A wire network of seven cells at flux 1/6 per square

1 · · ·
1 1 2 ·
3 3 4 5
6 7 4 ·

Equal digits mark the unit squares of one cell, and thin wires follow the cells' outlines. With f = 1/6 flux quanta per square, bound the lowest eigenvalue λ of (−i d/ds − a)², where a is the vector potential along a wire and junctions are Kirchhoff. In a superconductor, λ sets the Little–Parks shift of Tc.

Bounds are rounded outwards (lower ones down, upper ones up). Percentages come from the printed bounds.

From the picture's lower left corner, the junctions are at A(2, 3), B(0, 2), C(2, 2), D(3, 2), E(0, 1), F(1, 1), G(2, 1), H(3, 1), I(1, 0), J(2, 0). A ring of length P whose flux is δ from an integer costs at least (2πδ/P)². Share out each wire's kinetic energy among rings:

cells enclosed | wires | P | flux | level | share | share×level ≥
1 | AB AC BC | 8 | 1/2 | π²/64 | 2/5 | 0.0616
2 | AC AD CD | 4 | 1/6 | π²/144 | 2/5 | 0.0274
5 | DH DH′ | 4 | 1/6 | π²/144 | 2/5 | 0.0274
2, 4 | AC AD CG DH GJ HJ | 8 | 1/2 | π²/64 | 1/5 | 0.0308
3, 6 | BC BE CG EI FG FI | 8 | 1/2 | π²/64 | 3/10 | 0.0462
3, 7 | BC BE CG EF FI GJ IJ | 8 | 1/2 | π²/64 | 1/10 | 0.0154
4, 5 | CD CG DH′ GJ HJ | 8 | 1/2 | π²/64 | 3/10 | 0.0462
6, 7 | EF EI FG GJ IJ | 6 | 1/3 | π²/81 | 2/5 | 0.0487
4, 5, 7 | CD CG DH′ FG FI HJ IJ | 10 | 2/3 | π²/225 | 1/10 | 0.0043
1, 2, 3, 4, 7 | AB AD BE DH EF FI HJ IJ | 14 | 3/2 | π²/196 | 2/5 | 0.0201

No wire's shares may exceed 1 in all, and each wire collects share×level from every ring through it. The phase θ is for later.

wire | cells beside it | ℓ | θ = 2πf∫x dy | share used | cost per probability
AB | 1 | 5 | π/3 | 4/5 | 0.0616 + 0.0201 = 0.0817
AC | 1, 2 | 1 | −2π/3 | 1 | 0.0616 + 0.0274 + 0.0308 = 0.1198
AD | 2 | 2 | −π | 1 | 0.0274 + 0.0308 + 0.0201 = 0.0783
BC | 1, 3 | 2 | 0 | 4/5 | 0.0616 + 0.0462 + 0.0154 = 0.1232
BE | 3 | 1 | 0 | 4/5 | 0.0462 + 0.0154 + 0.0201 = 0.0817
CD | 2, 4 | 1 | 0 | 4/5 | 0.0274 + 0.0462 + 0.0043 = 0.0779
CG | 3, 4 | 1 | −2π/3 | 1 | 0.0308 + 0.0462 + 0.0154 + 0.0462 + 0.0043 = 0.1429
DH | 4, 5 | 1 | −π | 1 | 0.0274 + 0.0308 + 0.0201 = 0.0783
DH′ | 5 | 3 | −4π/3 | 4/5 | 0.0274 + 0.0462 + 0.0043 = 0.0779
EF | 3, 6 | 1 | 0 | 9/10 | 0.0154 + 0.0487 + 0.0201 = 0.0842
EI | 6 | 2 | 0 | 7/10 | 0.0462 + 0.0487 = 0.0949
FG | 3, 7 | 1 | 0 | 4/5 | 0.0462 + 0.0487 + 0.0043 = 0.0992
FI | 6, 7 | 1 | −π/3 | 9/10 | 0.0462 + 0.0154 + 0.0043 + 0.0201 = 0.0860
GJ | 4, 7 | 1 | −2π/3 | 1 | 0.0308 + 0.0154 + 0.0462 + 0.0487 = 0.1411
HJ | 4 | 2 | −π | 1 | 0.0308 + 0.0462 + 0.0043 + 0.0201 = 0.1014
IJ | 7 | 1 | 0 | 1 | 0.0154 + 0.0487 + 0.0043 + 0.0201 = 0.0885

The cheapest wire bounds the whole, so λ ≥ 0.0779, set by CD and DH′. From above, London's trial state has constant modulus. If its phase winds (1, 0, 0, 1, 0, 0, 0) times around the cells, its loop currents 2πj obey Kirchhoff's equations, with lengths as resistances and winding − flux as the source:

8j₁ − j₂ − 2j₃ = 1 − 1/2
−j₁ + 4j₂ − j₄ = −1/6
−2j₁ + 6j₃ − j₄ − j₆ − j₇ = −1/3
−j₂ − j₃ + 6j₄ − j₅ − j₇ = 1 − 1/3
−j₄ + 4j₅ = −1/6
−j₃ + 4j₆ − j₇ = −1/6
−j₃ − j₄ − j₆ + 4j₇ = −1/6

Thus j ≈ (0.05162, −0.00553, −0.04074, 0.09294, −0.01843, −0.06294, −0.04435), and Σj×(right side) ≈ 0.123225. Times 4π², over the total length 26, this gives λ ≤ 0.1872. The windings (0, 0, 1, 0, 0, 0, 0) give the next-lowest value, 0.2041.

Solving on each wire gives an exact count. The levels below k² number Σ⌊kℓ/π⌋ plus the negative pivots of the Hermitian matrix with diagonal Σ cot kℓ and off-diagonals −Σexp(iθ)/sin kℓ.

Here every kℓ is below π, so only the pivots count.

k | pivots, A to J | count
0.387 | 3.10, 2.73, 6.02, 3.74, 3.28, 5.22, 4.23, 0.408, 0.830, 0.025 | 0
0.3871 | 3.09, 2.72, 6.02, 3.73, 3.28, 5.22, 4.23, 0.404, 0.806, −0.020 | 1

The count gives 0.149769 ≤ λ ≤ 0.149847. The rings reach 52% of that upper bound, and London's exceeds it by 25%.

The three methods at this and other fields:

flux f | rings' bound, best shares | λ | London's bound | windings
1/16 | 0.0262 | 0.0478 to 0.0479 | 0.0494 | (0, 0, 0, 0, 0, 0, 0)
1/8 | 0.0630 | 0.121 to 0.122 | 0.155 | (1, 0, 0, 0, 0, 0, 0)
1/6 | 0.0814 | 0.149769 to 0.149847 | 0.188 | (1, 0, 0, 1, 0, 0, 0)
3/16 | 0.0724 | 0.142 to 0.143 | 0.185 | (1, 0, 0, 1, 0, 0, 0)
1/4 | 0.0606 | 0.142 to 0.143 | 0.217 | (1, 0, 1, 1, 0, 0, 0)
3/8 | 0.0710 | 0.147 to 0.148 | 0.262 | (1, 0, 1, 1, 0, 0, 0)
1/2 | 0.106 | 0.189 to 0.190 | 0.374 | (2, 0, 1, 1, 1, 1, 0)